Completing the square for H₅⁴⁺ as a piece of the triangular lattice

Nuclei 1–5, each of charge 1, are fixed in the xy plane at (0,1), (2,1), (3,0), (4,1) and (6,1), with x in units of 0.5 and y in units of 0.5√3. An electron in ℝ³, at distances r₁, …, r₅ from them, has H = −½Δ − 1/r₁ − … − 1/r₅ in atomic units. We bound its ground energy E from below by an inequality that holds point by point.

Bounds are rounded outwards (lower ones down, upper ones up). Gaps, and the percentages of them closed, come from the printed numbers.

For any real vector field F, ‖∇ψ + Fψ‖² ≥ 0 shows that E is at least the infimum of W = V + ½div F − ½|F|², V being H's potential. With unit vectors uᵢ pointing away from the nuclei, div uᵢ = 2/rᵢ. So F = u₁ + u₂ + u₃ + u₄ + u₅ cancels V exactly, but reaches |F| = 5 far away and proves only E ≥ −12.5.

The point group C₂v makes the sites within {1,5} and {2,4} equivalent. The distances are
site | to 1 | to 2 | to 3 | to 4 | to 5
1 | 0 | 1 | 1.73 | 2 | 3
2 | 1 | 0 | 1 | 1 | 2
3 | 1.73 | 1 | 0 | 1 | 1.73

Keep those cusps but let F = Σ fᵢuᵢ weaken with tᵢ = rᵢ/(rᵢ + 1.2). Then V + ½div F = Σ [(fᵢ − Zᵢ)/rᵢ + ½uᵢ·∇fᵢ], Zᵢ being the charges. Tuning the coefficients, and then searching among round ones nearby, gives
f₁ = 1 − 1.6t₁ − 3.2t₁² − 0.2t₁t₂ + 0.1t₁t₃ − 0.8t₁t₄ + 0.8t₁t₅,
f₂ = 1 − 2.3t₂ + 1.3t₂t₁ + 1.7t₂t₃ + 2.3t₂t₄ + 1.1t₂t₅,
f₃ = 1 − 1.5t₃ − 1.7t₃² + 0.7t₃(t₁+t₅) + 0.6t₃(t₂+t₄),
and the others by symmetry. Far away every t is 1, so Σ fᵢ = 2×(−3.9) + 2×5.1 + 0.4 = 2.8 and W = −3.92. At some nearer points, in floating point, with W from the two rounded columns before it:
point | all tᵢ | all fᵢ | V + ½div F | ½F² | W
centroid | 0.56 0.31 0.37 0.31 0.56 | −0.79 1.11 0.64 1.11 −0.79 | −3.653 | 0.005 | −3.658
midway 1–2 | 0.29 0.29 0.52 0.56 0.68 | 0.28 1.29 0.37 1.26 −1.58 | −3.036 | 0.502 | −3.538
midway 2–3 | 0.52 0.29 0.29 0.42 0.60 | −0.66 1.15 0.77 1.10 −1.04 | −3.528 | 0.157 | −3.685
midway 2–4 | 0.56 0.29 0.42 0.29 0.56 | −0.77 1.12 0.55 1.12 −0.77 | −3.486 | 0.149 | −3.635
midway 1–3 | 0.42 0.29 0.42 0.52 0.66 | −0.20 1.26 0.59 1.21 −1.40 | −2.941 | 0.926 | −3.867
At a nucleus W stays finite, but can depend on the direction of approach: −3.60 ± 0.02 at 1, −3.79 ± 0.28 at 2 and −3.77 ± 0.23 at 3. The lowest value that a search finds is −4.073, at the distances 1.2, 0.60, 1.1, 1.1, 2.1 from the nuclei. Points prove nothing between them, so interval arithmetic covers space, up to symmetry, with about 200000 boxes, and proves W ≥ −4.08 in all of them and beyond. Hence E ≥ −4.08.

W is concave in the coefficients, so tuning them is a convex problem. The proved floors below come from unrounded coefficients, tuned with a penalty on their size and a margin far away to spare boxes; the last column is the optimum without those, on sample points and uncertified. If ten million boxes give no proof, the penalty is raised, and the table counts only the last try. Gaps are measured from the top of −3.8869 ≤ E ≤ −3.8846, which 14 Sturmian shells give in 1.9 s.
terms in fᵢ | coefficients | E ≥ | gap/(−E) | boxes | time | optimum
tᵢ | 3 | −5.34 | 37% | 9000 | 1.0 s | −5.32
up to tᵢ² | 6 | −4.73 | 22% | 10000 | 0.4 s | −4.70
up to tᵢ⁴ | 12 | −4.47 | 15% | 200000 | 1.5 s | −4.44
up to tᵢ², tᵢtⱼ | 16 | −3.978 | 2.4% | 2000000 | 9.3 s | −3.973
up to tᵢ³, tᵢtⱼ | 19 | −3.964 | 2.0% | 2000000 | 11 s | −3.962
up to tᵢ⁴, tᵢtⱼ, tᵢ²tⱼ, tᵢtⱼ² | 42 | −3.906 | 0.55% | 8000000 | 46 s | −3.900

From the optimum −4.70, two more powers of tᵢ close 32% of the gap, and the products tᵢtⱼ instead close 89%. Leaving out one product and its symmetric partners lowers the optimum −3.973 to −4.035 for t₂t₄ (1 apart), −4.024 for t₁t₂ (1 apart), −4.017 for t₁t₄ (2 apart) and −3.999 for t₂t₃ (1 apart), but widens the fourth row's optimal gap by under a fifth for t₁t₃ (1.73 apart) or t₁t₅ (3 apart).